Resonant atoms and molecules on the comb at filling 1

Each site of the infinite comb (a backbone of A sites, each with one B site hanging from it) holds any number of atoms a and molecules b, with n = n_a + 2n_b. An A site (1/2 of all) has 2 backbone bonds and 1 tooth bond, and a B site has 1 tooth bond.
H = −Σ_backbone K_ij − 2 Σ_tooth K_ij + Σ u_i, with K_ij = a_i†a_j + ½b_i†b_j + h.c. and u = 8n(n − 1) + 16n_b − 4(b†a² + h.c.).
Bound e, the lowest energy per site at mean density ⟨n⟩ = 1.

Bounds and percentage ranges are rounded outwards (lower ends down, upper ends up). Gaps and other percentages come from the printed numbers.

Anderson's bound writes H as a sum of overlapping cluster Hamiltonians h, each at least its lowest level. A chemical potential handles the density: replacing u by v = u − 7n shifts e by −7. Each h conserves N = Σ n, so small N can be diagonalized (levels at or near the minimum are rounded down, to certified floors). For the tail of large N, h is bounded by a sum of one-site floors, since ±K_ij ≤ n_i + n_j, and b†a² + h.c. ≤ 4n_b + ¼n_a(n_a − 1) gives u ≥ −7n + 7n².
A backbone bond has h = −K₁₂ + ¼(v₁ + v₂). On |b, 0⟩, |a, a⟩, |a², 0⟩ (symmetrized) it is [4, 0, −√2; 0, −7/2, −2; −√2, −2, 1/2]. For N = 0…3 the lowest levels are 0, −2.75, −4.3648, −3.872. For whole n the floor is 1.75n² − 4.5n ≥ n − 4 on each end, so h ≥ N − 8, which is at least −4 from N = 4 on.
A tooth bond, from A to B, has h = −2K₁₂ + ½v₁ + v₂. For N = 0…3 the lowest levels are 0, −7.908, −11.7781, −9.72. For whole n the floor is 3.5n² − 9n ≥ 5n − 14 on A and 7n² − 16n ≥ 5n − 14 on B, so h ≥ 5N − 28, which is at least −8 from N = 4 on.
So e ≥ 7 + 1/2 × (−4.3648) + 1/2 × (−11.7781) ≥ −1.072.

For the star of bonds around an A site, let h be 0.91u − 5.5n at the centre, plus the mean of 0.09u − 0.72n − K over its 2 backbone neighbours, plus u − 6.22n − 2K for its tooth neighbour. For N = 0…7 the lowest levels are 0, −7.92, −12.861, −13.441, −13.8542, −13.833, −13.568, −12.913, and none is below −11.975 from there to N = 11. For whole n the floor is 6.37n² − 14.87n ≥ 2n − 10.5 on the centre, 0.315n² − 1.175n ≥ 2n − 8 on each of 2 tips and 7n² − 15.22n ≥ 2n − 10.22 on one tip, so h ≥ 2N − 36.72, which is at least −12.72 from N = 12 on. The stars add up to H with u replaced by u − 6.22n, so e ≥ 6.22 + 1/2 × (−13.8542) ≥ −0.708.

Trial states bound e from above. The best Gutzwiller product of one-site states that was found has probabilities P(0), P(1), … ≈ 0.071, 0.856, 0.072, 0.001, <0.001, … with |⟨a⟩| = 0.60 and |⟨b⟩| = 0.02 on A, and 0.035, 0.933, 0.032, <0.001, … with |⟨a⟩| = 0.42 and |⟨b⟩| = 0.01 on B. From its unrounded amplitudes, on-site energy 0.77 and hopping −0.874 give e ≤ −0.104. Products of clusters of 2 sites, holding all the tooth bonds, give −0.499. A pair gas starts from n = 1 everywhere, each site in its lowest state, with energy 0. Exciting a bond to the normalized first-order correction to its two sites costs Δ = 160/11, with matrix element τ = 1.9695 and 3.9389 on backbone and tooth bonds. Let ψ be the square root of a distribution that excites disjoint bonds with weight y² each, y = 0.11 and 0.25. As ψ ≥ 0 and no off-diagonal element of H is positive, other hops can be dropped, and a bond that is excited with probability w adds at most w(Δ − 2τ/y). The monomer–dimer recursion gives w ≥ 0.010385 and 0.057601. With 1/2 and 1/2 bonds per site that adds at most −0.5990, so e ≤ −0.599. Matrix-product states of bond dimension 2, 4, 8 and 12 give −0.377, −0.644, −0.645 and −0.645.

In the table, a cluster's bonds first have equal weights within a class, each with its share of its ends. Then each u, n and bond gets its own weight. The chemical potential is optimized for every entry. Sectors up to the listed N (lower for a row's smaller clusters) are certified one by one, on symmetric states, which hold the lowest level by Perron–Frobenius. A double star is a bond and every bond that touches it. An asterisk means that the tail's floor is reached, so a higher N could do better. Gaps from the reweighted bounds to −0.645 are relative to T = 1.25, the size of the hopping energy in the matrix-product state.
clusters | sites | N ≤ | states in the largest sector | e ≥ (equal) | e ≥ (reweighted) | gap | seconds
bonds | 2, 2 | 18 | 385 | −1.072 | −1.054 | 33% | 0.8
pairs of adjacent bonds of one class + tooth bonds | 3, 2 | 7 | 101 | −0.978 | −0.946 | 24% | 0.2
stars | 4 | 13 | 5312 | −0.740 | −0.708 | 5.0% | 2
sections 2 sites long | 4 | 8 | 550 | −0.771 | −0.771 | 10% | 0.2
sections 3 sites long | 6 | 12 | 49949 | −0.706 | −0.679 | 2.7% | 16
double stars | 6, 4 | 15 | 232336 | −0.724 | −0.667* | 1.8% | 160

For the double stars, leaving the weights of n, of u or of the bonds unoptimized gives −0.691, −0.715 or −0.693. With all weights free, also making equivalent sites agree on every P(n) up to n = 4 gives −0.664. Thus −0.664 ≤ e ≤ −0.645, and the Gutzwiller bound is too high by 43% to 45% of T.

With the hopping scaled by s, using reweighted stars:
s | e ≥ | Gutzwiller e ≤
1/4 | −0.043 | 0.000
1/2 | −0.174 | 0.000
3/4 | −0.397 | 0.000
5/4 | −1.100 | −0.399
3/2 | −1.561 | −0.805
2 | −2.643 | −1.810
As e is concave in s, the true hopping energy at s = 1 is at least (−1.1 + 0.645)/0.25 = −1.82 and at most (−0.645 + 0.397)/0.25 = −0.992.